Diffusion coefficient of crowding-limited Kawasaki dynamics of a lattice gas with nearest-neighbour attraction

Each site of an infinite chain is empty (0) or holds a particle (1). Strings of adjacent sites change at these rates:
0100 ⇌ 0010: 1 both ways
0101 ⇌ 0011: 1/2 forward, 1/3 back
1100 ⇌ 1010: 1/3 forward, 1/2 back
1101 ⇌ 1011: 1/6 both ways
The equilibrium is a Markov chain along the line, in which 1 follows 0 with probability 1/4 and 0 follows 1 with probability 2/3. Particles are conserved, so there is no gap: if nothing else is conserved, hydrodynamics predicts that a wave of small wave number k relaxes at the rate Dk². Bound the Green–Kubo coefficient D.

Bounds are rounded outwards (lower ones down, upper ones up). Percentages come from the printed bounds, and the one after “at least” is rounded down.

The density is 3/11, and the particle number's variance per site is χ = (24/121)(13/12)/(11/12) = 312/1331. By the Varadhan–Spohn formula, Dχ is the infimum of ΣPc(d + δG)². The sum is over the forward moves, of probability P, rate c and particle displacement d, and δG is the change in any weighted count G of local patterns. G = 0 gives Dχ ≤ (1/11) + (1/33)(1/2) + (1/22)(1/3) + (1/66)(1/6) = 49/396, so D ≤ 5929/11232.

Upper bounds. Let N count a pattern, with * for any site. Scaling one count optimally removes b²/A, where b = ΣPc·d·δG and A = ΣPc·δG². For G = N(1*11) − N(11*1), the flux Pc splits by (d, δG) as (1, −1): 1/72, (1, 0): 73/792, (1, 1): 13/792, (1, 2): 1/792. The distinct gains from a pattern of up to 4 sites that contains no 0, alone or less its mirror image:
G | b | A | D ≤
N(1*11) | 1/396 | 0.01729 | 0.5263
N(1*11) − N(11*1) | 1/198 | 7/198 | 0.5248

Lower bounds. Take other reversible rates a, of either sign, on the same moves, such that forward minus backward rates in a window equal h(window less its last site) − h(window less its first). Then ΣPa·δG = 0 for every G, and Cauchy–Schwarz gives Dχ ≥ (ΣPad)²/Σ(Pa²/c).
With each rule padded to 4 sites, take a = 9 for 0100→0010, 6 for 0101→0011, 4 for 1100→1010, 1 for 1101→1011. Then h = 9[*1*] − 5[*11] + 3[1*1] − 5[11*] + 2[111], where brackets test a pattern. So Dχ ≥ (79/66)²/(130/11), and D ≥ 0.5171.
With each rule padded to 6 sites, take a = 37 for 001000→000100, 35 for 001001→000101, 35 for 101000→100100, 33 for 101001→100101, 21 for 001010→000110, 24 for 001011→000111, 18 for 101010→100110, 21 for 101011→100111, 14 for 011000→010100, 12 for 011001→010101, 16 for 111000→110100, 14 for 111001→110101, 3 for 011010→010110, 5 for 011011→010111, 5 for 111010→110110, 7 for 111011→110111. Then h = 37[**1**] − 2[**1*1] − 23[**11*] + 4[**111] + 2[*1**1] + 14[*1*1*] − 5[*1*11] − 23[*11**] + 11[*111*] + [*1111] + 2[1**1*] − 2[1*1**] − [1*1*1] + [1*111] − 5[11*1*] + [11*11] + 4[111**] + [111*1] + [1111*] − 2[11111]. So Dχ ≥ (458/99)²/(34651/198), and D ≥ 0.5217.

Optimizing over all patterns, or all such rates, within a window:
sites | independent choices of a | D ≥ | D ≤ | seconds
2 | – | – | 0.5279 | <0.01
3 | – | – | 0.5279 | <0.01
4 | 2 | 0.5173 | 0.52479 | <0.01
5 | – | – | 0.52433 | 0.01
6 | 4 | 0.5217 | 0.52424 | 0.07
7 | – | – | 0.52421 | 0.2
8 | 10 | 0.52379 | 0.52420 | 0.9
10 | 32 | 0.52409 | – | 2

So 0.52409 ≤ D ≤ 0.52420, a width of 0.021% of the upper bound. The uncorrelated estimate G = 0 is too high by at least 0.69%.